Anticommutators of three-fermion operators for the Hubbard model on the infinite square lattice of coupled ladders

The number of electrons is free. h is the hopping below for each spin, plus U(n↑ − ½)(n↓ − ½) on each site of one cell. Letters name the sites of a cell, subscripts give the cell's coordinates, and H is the sum of h over all translations. Enclose the ground-state energy per cell, e₀, for
  (a) the hopping (−3a₀₀†b₀₀ − 3b₀₀†a₁₀ − a₀₀†a₀₁ − b₀₀†b₀₁ + h.c.), with U = 24
  (b) the hopping (−4a₀₀†b₀₀ − 4b₀₀†a₁₀ − a₀₀†a₀₁ − b₀₀†b₀₁ + h.c.), with U = 8
  (c) the hopping (−4a₀₀†b₀₀ − 4b₀₀†a₁₀ − 2a₀₀†a₀₁ − 2b₀₀†b₀₁ + h.c.), with U = 8
  (d) the hopping (−a₀₀†b₀₀ − 4b₀₀†a₁₀ − 2a₀₀†a₀₁ − 2b₀₀†b₀₁ + h.c.), with U = 32

Bounds are rounded outwards (lower ones down, upper ones up). Percentages come from the rounded numbers as printed.

(a) For the annihilator χ of one site and spin, let ζ = 2n − 1 for the opposite spin there. Let η be (U/8)ζχ plus each neighbour's annihilator times a share of that bond's hopping. Then η†η + ηη† is the number r², the sum of the squared coefficients. With A = rχ + η and B = rχ − η, A†A + BB† = 2r(r + K), where K is the site's shares of the bonds plus half its interaction. So K ≥ −r. Take, for one translate of each site,
  at a₁₁, η = 3ζa₁₁ − (1/2)a₁₀ − (3/2)b₀₁ − (3/2)b₁₁ − (1/2)a₁₂, r² = 9 + 1/4 + 9/4 + 9/4 + 1/4 = 14
  at b₀₁, η = 3ζb₀₁ − (1/2)b₀₀ − (3/2)a₀₁ − (3/2)a₁₁ − (1/2)b₀₂, r² = 9 + 1/4 + 9/4 + 9/4 + 1/4 = 14
Each bond's two shares add up to its hopping, so H is the sum of the K over sites and spins, and e₀ ≥ −2(√14 + √14) = −4√14 ≥ −14.9667.

For an upper bound, use a product of dimers, between which hopping has mean 0. A dimer with hopping t and repulsions U and U′ has the ground-state energy −√(4t² + (U + U′)²/16), and a lone electron has −U/4. Take the dimer b₀₀–a₁₀ in every cell. Then e₀ ≤ −√(36 + 144) = −6√5 ≤ −13.4164.

Hence −14.9667 ≤ e₀ ≤ −13.4164, a gap of 109% of the trial energy's depth below the level of separate atoms (at −12).

(b) Take, for one translate of each site,
  at a₁₁, η = ζa₁₁ − (1/2)a₁₀ − 2b₀₁ − 2b₁₁ − (1/2)a₁₂, r² = 1 + 1/4 + 4 + 4 + 1/4 = 19/2
  at b₀₁, η = ζb₀₁ − (1/2)b₀₀ − 2a₀₁ − 2a₁₁ − (1/2)b₀₂, r² = 1 + 1/4 + 4 + 4 + 1/4 = 19/2
So e₀ ≥ −2(√38/2 + √38/2) = −2√38 ≥ −12.3289.

Take the dimer b₀₀–a₁₀ in every cell. Then e₀ ≤ −√(64 + 16) = −4√5 ≤ −8.9442.

Hence −12.3289 ≤ e₀ ≤ −8.9442, a gap of 68% of the trial energy's depth below the level of separate atoms (at −4).

(c) Take, for one translate of each site,
  at a₁₁, η = ζa₁₁ − a₁₀ − 2b₀₁ − 2b₁₁ − a₁₂, r² = 1 + 1 + 4 + 4 + 1 = 11
  at b₀₁, η = ζb₀₁ − b₀₀ − 2a₀₁ − 2a₁₁ − b₀₂, r² = 1 + 1 + 4 + 4 + 1 = 11
So e₀ ≥ −2(√11 + √11) = −4√11 ≥ −13.2665.

Take the dimer b₀₀–a₁₀ in every cell. Then e₀ ≤ −√(64 + 16) = −4√5 ≤ −8.9442.

Hence −13.2665 ≤ e₀ ≤ −8.9442, a gap of 87% of the trial energy's depth below the level of separate atoms (at −4).

(d) Take, for one translate of each site,
  at a₁₁, η = 4ζa₁₁ − a₁₀ − 2b₀₁ − (1/2)b₁₁ − a₁₂, r² = 16 + 1 + 4 + 1/4 + 1 = 89/4
  at b₀₁, η = 4ζb₀₁ − b₀₀ − (1/2)a₀₁ − 2a₁₁ − b₀₂, r² = 16 + 1 + 1/4 + 4 + 1 = 89/4
So e₀ ≥ −2(√89/2 + √89/2) = −2√89 ≥ −18.8680.

Take the dimer b₀₀–a₁₀ in every cell. Then e₀ ≤ −√(64 + 256) = −8√5 ≤ −17.8885.

Hence −18.8680 ≤ e₀ ≤ −17.8885, a gap of 52% of the trial energy's depth below the level of separate atoms (at −16).